Cutting [18]annulene into fragments: lower bounds in the Hubbard model

The molecule is C₁₈H₁₈, with the SMILES C1=CC=CC=CC=CC=CC=CC=CC=CC=C1. Its 18 carbons, numbered in that order, have one π orbital each, and the 18 bonds are 1–2–…–18 and 1–18. The Hamiltonian is H = −t Σ hᵢⱼ + U Σ nᵢ↑nᵢ↓, where hᵢⱼ = Σσ (c†ᵢσ cⱼσ + h.c.) hops along a bond. Here t = 1 and U = 8, so energies are in units of t.

We bound E₀, the lowest energy of this finite lattice model with 18 π electrons, using interacting pieces of at most four atoms.

Bounds are rounded outwards (lower ones down, upper ones up). Gaps and percentages come from the printed numbers.

From above, the best determinant found, which breaks spin symmetry with |n↑ − n↓| up to 0.94, gives −4.429 and a matrix-product state of bond dimension 200 gives E₀ ≤ −5.916, with a hopping energy of −11.2. For a lower bound, put xᵢ = nᵢ − 1 and qᵢ = xᵢ²/2. Since Σxᵢ = 0, the on-site terms equal 8Σqᵢ. If H is cut into pieces, E₀ is at least the sum of their lowest eigenvalues, each taken over all electron numbers N and spins S (Anderson's bound).

Start with the stars (an atom and its neighbours). Each term is shared equally among those of the 18 pieces that contain it. Like pieces share a row.

piece | how many | N, S | energy ≥
−(1/2)(h₁₂ + h₂₃) + (8/3)(q₁ + q₂ + q₃) | 18 | 3, 1/2 | −0.4988

So E₀ ≥ −18×0.4988 = −8.9784. The pieces' ground states disagree: ⟨q₁⟩ is 0.039 in {1, 2, 3} but 0.071 in {1, 2, 18} (the symmetry-averaged trial state has 0.037). Moving a little of a term to the piece where it contributes the higher energy raises the sum.

The next table tunes the shares, then adds a free-electron piece that spans the whole graph (its minimum is −Σ|one-electron levels|), and then lets overlapping pieces trade terms Sᵢ·Sⱼ, xᵢxⱼ and longer hops that cancel in the sum.

pieces | how many | atoms in each | equal | tuned | free piece | trades | gap/hopping energy | seconds
bonds | 18 | 2 | −14.92 | −14.92 | −14.71 | −14.71 | 79% | 0.08
stars | 18 | 3 | −8.98 | −7.46 | −7.46 | −7.46 | 14% | 0.2
connected sets of four | 18 | 4 | −8.60 | −6.77 | −6.77 | −6.77 | 7.6% | 0.4

For the connected sets of four, the three steps remove 68%, 0% and 0% of the equal shares' gap.

Here is a whole certificate on the connected sets of four, with the shares from the column “tuned” rounded. Copies are images under the symmetries of H. A piece's slack is its mean in the symmetry-averaged trial state less its bound.

piece | copies | N, S | energy ≥ | slack
−0.25(h₁₂ + h₃₄) − 0.5h₂₃ + 0.2(q₁ + q₄) + 3.8(q₂ + q₃) | 18 | 4, 0 | −0.377 | 0.048

So E₀ ≥ −18×0.377 = −6.786. The best entry in the table of all the cuts gives −6.77 ≤ E₀ ≤ −5.916.